A Delsarte–Yudin test of an extended cyclic code of length 13 and dimension 4 over GF(5) as a ground state of 1/r⁴ on S⁵¹

N = 625 classical particles lie on the unit sphere in ℝ⁵², and r is the chord between two. The energy E sums 1/r⁴ over all 195000 pairs, and E₀ is its minimum. The candidate is the sequences of length 12 over GF(5) that obey the linear recurrence with characteristic polynomial z⁴ + z³ + z² + 2, each followed by its sum, with each symbol replaced by a vertex of a regular simplex in ℝ⁴ centred at 0 and the whole vector normalized.

Bounds are rounded outwards (lower ones down, upper ones up). Unlike other decimals, differences from a bound (also as percentages) use its printed value, and shares of the slack are rounded so that they add up.

Words that differ in w places have the inner product 1 − (5/52)w. The code is linear, and listing it gives each word's partners as 60 at w = 8, 96 at w = 9, 160 at w = 10, 216 at w = 11, 16 at w = 12, 76 at w = 13.

With t = x·y = 1 − r²/2, a pair has f(t) = 1/(2 − 2t)². The zonal polynomials of S⁵¹ are P₁ = t, P₂ = (52t² − 1)/51, P₃ = (18t³ − t)/17, P₄ = (1008t⁴ − 108t² + 1)/901, … Decimals are calculated from unrounded values, and then rounded.
t | partners n | f | P₂ | P₃ | P₄
−1/4 | 76 | 4/25 | 3/68 | −1/544 | −29/14416
−2/13 | 16 | 169/900 | 1/221 | 194/37349 | −0.0011005
−3/52 | 216 | 676/3025 | −43/2652 | 3813/1195168 | 0.00072331
1/26 | 160 | 169/625 | −4/221 | −329/149396 | 0.00093501
7/52 | 96 | 676/2025 | −1/884 | −6377/1195168 | −0.00069489
3/13 | 60 | 169/400 | 23/663 | −21/37349 | −0.0021007
So E/N = ½ Σ n f = 82.0478. The candidate's structure factors S_k = 1 + Σ n P_k are S₁ = 0, S₂ = 0, S₃ = 16875/22984, S₄ = 0.94259, so it's a 2-design. Any configuration's S_k are sums of squares, and for h = Σ c_k P_k,
2E/N = 625c₀ − h(1) + Σ n (f − h) + Σ_(k≥1) c_k S_k.
A bound needs h ≤ f and c₁, c₂, … ≥ 0.

In an ideal 3-design, the 624 partners would have Σt = −1, Σt² = 573/52, Σt³ = −1. Gauss quadrature puts them at the roots of 29744t² + 2652t − 521, that is at −0.1842, 0.0951, with weights 215.98, 408.02. Let h touch f nearby. The divided differences of f at −1/5, −1/5, 1/10, 1/10 are
order 0: 25/144, 25/144, 25/81, 25/81
order 1: 125/432, 875/1944, 500/729
order 2: 3125/5832, 6875/8748
order 3: 21875/26244
Newton's products expand as
t + 1/5 = 1/5 + P₁
(t + 1/5)² = 77/1300 + (2/5) P₁ + (51/52) P₂
(t + 1/5)²(t − 1/10) = 23/13000 + (1/18) P₁ + (153/520) P₂ + (17/18) P₃
So h = 0.264694 + (519625/944784) P₁ + (116875/151632) P₂ + (371875/472392) P₃. The slack f − h = (625/26244)(t + 1/5)²(t − 1/10)²(44 − 35t)/(1 − t)² is nonnegative on [−1, 1). Hence E₀/N ≥ (625c₀ − h(1))/2 ≈ (625 × 0.264694 − 1025/432)/2, and
81.530 ≤ E₀/N ≤ 82.048.

These bounds differ by 0.518, which is 56% of the 0.931 saved over random positions. Of the slack, 1.8% comes from t = −1/4, 0.2% from t = −2/13, 10.3% from t = −3/52, 3.7% from t = 1/26, 1.5% from t = 7/52, 26.6% from t = 3/13 and 55.9% from S₃.

Lower degrees give 77.7 (degree 1, contacts at −0.002) and 79.5 (degree 2, contacts at −1, 0.016).